Ground-state bootstrap of two coupled Kerr oscillators with two-photon driving

Bosonic modes a and b have, with no cut-off on the number of quanta,
  H = a†²a² − 4a†a − (a†² + a²) + 0.5b†²b² − b†b − (b†² + b²) − (a†b† + ab).
Bound its lowest eigenvalue E₀ on both sides.

Bounds, including derived ones, are rounded outwards (lower ones down, upper ones up). Widths and growth factors come from the printed numbers, and keep two significant digits.

Means are taken in a ground state, averaged over (a, b) → (−a, −b) and complex conjugation, so they are real. The equations of motion are
  [a, H] = 2a†a² − 2a† − 4a − b†
  [b, H] = b†b² − a† − 2b† − b
Stationarity, ⟨[O, H]⟩ = 0, gives
  O = a²: 4⟨a†a³⟩ − 6⟨a²⟩ − 4⟨a†a⟩ − 2⟨b†a⟩ − 2 = 0
  O = a†b: −2⟨a†b†a²⟩ + ⟨b†²ab⟩ − ⟨a²⟩ + 3⟨b†a⟩ + ⟨b²⟩ = 0
  O = ab: 2⟨a†a²b⟩ + ⟨b†ab²⟩ − ⟨a†a⟩ − 5⟨ab⟩ − 4⟨b†a⟩ − ⟨b†b⟩ − 1 = 0
  O = b²: 2⟨b†b³⟩ − 2⟨b†a⟩ − ⟨b²⟩ − 4⟨b†b⟩ − 2 = 0
No operator lowers the ground energy, so ⟨O†[H, O]⟩ ≥ 0:
  O = a: −2⟨a†²a²⟩ + 2⟨a²⟩ + 4⟨a†a⟩ + ⟨ab⟩ ≥ 0
  O = a†: 2⟨a†²a²⟩ − 2⟨a²⟩ − ⟨ab⟩ − 4 ≥ 0
  O = b: −⟨b†²b²⟩ + ⟨ab⟩ + 2⟨b²⟩ + ⟨b†b⟩ ≥ 0
  O = b†: ⟨b†²b²⟩ − ⟨ab⟩ − 2⟨b²⟩ + ⟨b†b⟩ − 1 ≥ 0
  O = a†a: 4⟨a²⟩ + ⟨ab⟩ ≥ 0
  O = a†b: 2⟨a†²b†a²b⟩ − ⟨a†b†²ab²⟩ + ⟨a†a²b⟩ − 2⟨b†a²b⟩ + 2⟨a†ab²⟩ + ⟨a†b†ab⟩ − ⟨b†ab²⟩ − ⟨b†²b²⟩ + 2⟨ab⟩ + 2⟨b²⟩ − 3⟨b†b⟩ ≥ 0

By themselves, squares O†O with O above degree 2 add nothing, since their leading terms can't cancel. They count in the rows that impose both ⟨O†O⟩ ≥ 0 and ⟨O†[H, O]⟩ ≥ 0. The table has the least and greatest ⟨H⟩ that the constraints allow, for all O up to a degree, from exactly checked semidefinite duals. The width between them is relative to 1.00, the best upper bound's gain over the best coherent state, whose energy is about −20.236.

constraints | free moments | lower | upper | width | seconds
squares only | 25 | −21.335 | none | — | 0.04
both, degree 2 | 35 | −21.330 | −5.279 | 16 | 0.1
both, degree 3 | 76 | −21.2496 | −8.917 | 12 | 0.7
both, degree 4 | 138 | −21.239841 | −20.601 | 0.64 | 6
both, degree 5 | 225 | −21.23980430 | −21.23967 | 1.3×10⁻⁴ | 53

A trial state with 30 oscillator states a mode gives E₀ ≤ −21.23980397. With constraints left out at degree 4, each bound's distance from the opposite end of the best interval, [−21.23980430, −21.23980397], grows by the factor in brackets:

restriction | lower | upper
O above degree 2 only annihilates | −21.288 (×1300) | −6.943 (×22)
O above degree 2 has at most one creation operator | −21.2437 (×110) | −9.721 (×18)
no O above degree 2 mixes modes | −21.2428 (×81) | −8.850 (×19)
⟨O†[H, O]⟩ ≥ 0 only to degree 3, stationarity kept | −21.239847 (×1.2) | −19.826 (×2.2)
⟨O†O⟩ only to degree 3 | −21.2413 (×40) | −13.496 (×12)

With ⟨H⟩ at most the trial state's energy, the constraints bound other means, beside uncertified values.

mean of | certified at degree 4 | an optimum with squares only
a†a | [3.75261, 3.75275] | 3.77
b†b | [4.08346, 4.08378] | 4.09
a†²a² | [12.33872, 12.33947] | 12.31
a†² + a² | [6.65309, 6.65334] | 6.66
a†b + b†a | [7.59807, 7.59850] | 7.60
a†b† + ab | [7.83911, 7.83938] | 7.82
a†b†ab | [15.68934, 15.69023] | 15.68

The best coherent state, rounded to a = 1.9 and b = 2, gives E₀ ≤ −20.227. The ratio ⟨a†²a²⟩/⟨a†a⟩² is in [0.8761, 0.8763], so the number distribution is narrower than Poisson's. The covariance of a†a and b†b is positive, in [0.3639, 0.3666].